A quantum dot of eleven unit cubes in two layers

Layer 1:
A B · ·
· C D E
F G · ·

Layer 2:
· H · ·
· I J ·
· K · ·

Layers are stacked along z, with x to the right and y up the page. Bound the lowest eigenvalue λ of the continuum −∇² in the union of A to K, with ψ = 0 on its surface. Which shared faces matter most to the lower bound?

Bounds are rounded outwards (lower ones down, upper ones up). Gaps and losses come from the printed bounds.

Enlarging the dot lowers λ, so the enclosing 4×3×2 box gives λ ≥ π²(1/16 + 1/9 + 1/4) ≥ 4.180. The ball of the same volume 11, with a radius just under 1.3797, lies lower too (Faber–Krahn), so λ ≥ π²/1.3797² ≥ 5.184. Along a wall-to-wall chord of length ℓ, the kinetic energy is at least π²/ℓ² per unit probability. Summed over the axis-parallel chords through a point, 1/ℓ² is 1/9 + 1/9 + 1/4 = 17/36 in C; 1/9 + 1/4 + 1/4 = 11/18 in B, G and I; 1/9 + 1/4 + 1 = 49/36 in D, H and K; 1/4 + 1/4 + 1 = 3/2 in J; 1/9 + 1 + 1 = 19/9 in E; 1/4 + 1 + 1 = 9/4 in A and F. So λ ≥ 17π²/36 ≥ 4.660.

A plane section, which costs at least its own lowest level (certified separately), can replace two of the chords. Each cube then pays for its section and for the chord normal to it.

normal | sections and their lower bounds | a cheapest cube | λ ≥
x | BCGHIK 3.56; DJ 12.33; A, E, F 19.73 | C: 3.56 + π²/9 | 4.65
y | CDEIJ 4.69; ABH, FGK 9.58 | C: 4.69 + π²/9 | 5.78
z | ABCDEFG 7.36; HIJK 8.10 | B: 7.36 + π²/4 | 9.82

The inscribed 1×3×2 box BCGHIK gives λ ≤ 49π²/36 ≤ 13.44. A better trial state mixes the normalized ground states of four boxes, each extended by zero: u₁ on BCGHIK (1×3×2, level 13.44), u₂ on CDIJ (2×1×2, level 14.81), u₃ on AB (2×1×1, level 22.21) and u₄ on FG (2×1×1, level 22.21). Where they overlap, (∫uᵢuⱼ, ∫∇uᵢ·∇uⱼ) is (0.429, 2.60) for u₁u₂; (0.129, 0.779) for u₁u₃ and u₁u₄. These are rounded to the safe side, and ψ = 10u₁ + 7u₂ + u₃ + u₄ has ∫ψ² ≥ 216.22 and ∫|∇ψ|² ≤ 2509.27, so λ ≤ 11.61.

Hersch's method gives each shared face its own number p, and adds p∫ψ² over that face to the energy on one side and −p∫ψ² on the other, which changes nothing in total. Each cube then separates into intervals with these Robin coefficients at their ends (∞ at walls), and λ is at least the lowest cube's level. The table gives each interval's two coefficients and its ground state, with rounded constants and coordinates measured within the cube, and adds up the exact levels, each rounded down.

cube | x ends: ground state | y | z | level ≥
A | (∞, −3.2): sinh(3.19x) | (∞, ∞): sin(πy) | (∞, ∞): sin(πz) | −10.18 + 9.86 + 9.86 = 9.54
B | (3.2, ∞): sin(2.48(1−x)) | (−1, ∞): (1−y) | (∞, 0.5): sin(1.84z) | 6.15 + 3.37 = 9.52
C | (∞, 1.8): sin(2.25x) | (1, 1): cos(1.31y − 0.65) | (∞, 0.1): sin(1.63z) | 5.04 + 1.70 + 2.66 = 9.40
D | (−1.8, 3.2): sinh(1.77(1−x) + 0.62) | (∞, ∞): sin(πy) | (∞, 0.2): sin(1.69z) | −3.14 + 9.86 + 2.85 = 9.57
E | (−3.2, ∞): sinh(3.19(1−x)) | (∞, ∞): sin(πy) | (∞, ∞): sin(πz) | −10.18 + 9.86 + 9.86 = 9.54
F | (∞, −3.2): sinh(3.19x) | (∞, ∞): sin(πy) | (∞, ∞): sin(πz) | −10.18 + 9.86 + 9.86 = 9.54
G | (3.2, ∞): sin(2.48(1−x)) | (∞, −1): y | (∞, 0.5): sin(1.84z) | 6.15 + 3.37 = 9.52
H | (∞, ∞): sin(πx) | (−1.5, ∞): sinh(1.29(1−y)) | (−0.5, ∞): sin(1.17(1−z)) | 9.86 − 1.66 + 1.35 = 9.55
I | (∞, 1.7): sin(2.22x) | (1.5, 1.5): cos(1.54y − 0.77) | (−0.1, ∞): sin(1.50(1−z)) | 4.94 + 2.37 + 2.26 = 9.57
J | (−1.7, ∞): sinh(1.55(1−x)) | (∞, ∞): sin(πy) | (−0.2, ∞): sin(1.43(1−z)) | −2.42 + 9.86 + 2.05 = 9.49
K | (∞, ∞): sin(πx) | (∞, −1.5): sinh(1.29y) | (−0.5, ∞): sin(1.17(1−z)) | 9.86 − 1.66 + 1.35 = 9.55

Hence λ ≥ 9.40, set by C, which falls short of the planes' 9.82. Subdividing tightens this. Each row below uses the optimal p on its grid for the lower bound, and Rayleigh–Ritz with piecewise triquadratic functions for the upper one. Graded parts grow as 1:3:5 from both ends.

parts per side | numbers p | functions | lower | upper | gap/upper | time
1 | 13 | 27 | 9.51 | 10.75 | 12% | 8 ms
2 equal | 184 | 423 | 9.78 | 10.58 | 7.6% | 40 ms
4 equal | 1792 | 4431 | 10.10 | 10.50 | 3.8% | 0.4 s
4 graded | 1792 | 4431 | 10.20 | 10.47 | 2.6% | 0.3 s
6 graded | 6408 | 16247 | 10.31 | 10.45 | 1.3% | 2.2 s

The undivided cubes give 9.519 with optimal p. Here one face at a time is held at p = 0, a plain Neumann cut, and the others are re-optimized.

face | size of its best p | λ ≥ | loss
C–D | 1.80 | 8.640 | 0.879
I–J | 1.72 | 8.762 | 0.757
A–B or F–G | 3.21 | 9.094 | 0.425
H–I or I–K | 1.49 | 9.151 | 0.368
B–C or C–G | 1.03 | 9.249 | 0.270
D–E | 3.21 | 9.481 | 0.038
B–H or G–K | 0.54 | 9.484 | 0.035
C–I | 0.14 | 9.501 | 0.018
D–J | 0.16 | 9.515 | 0.004

The largest p, 3.21 at A–B (tied with two others), isn't the most needed: its two cubes hold 6.2% of the best trial state, and those of C–D hold 40%.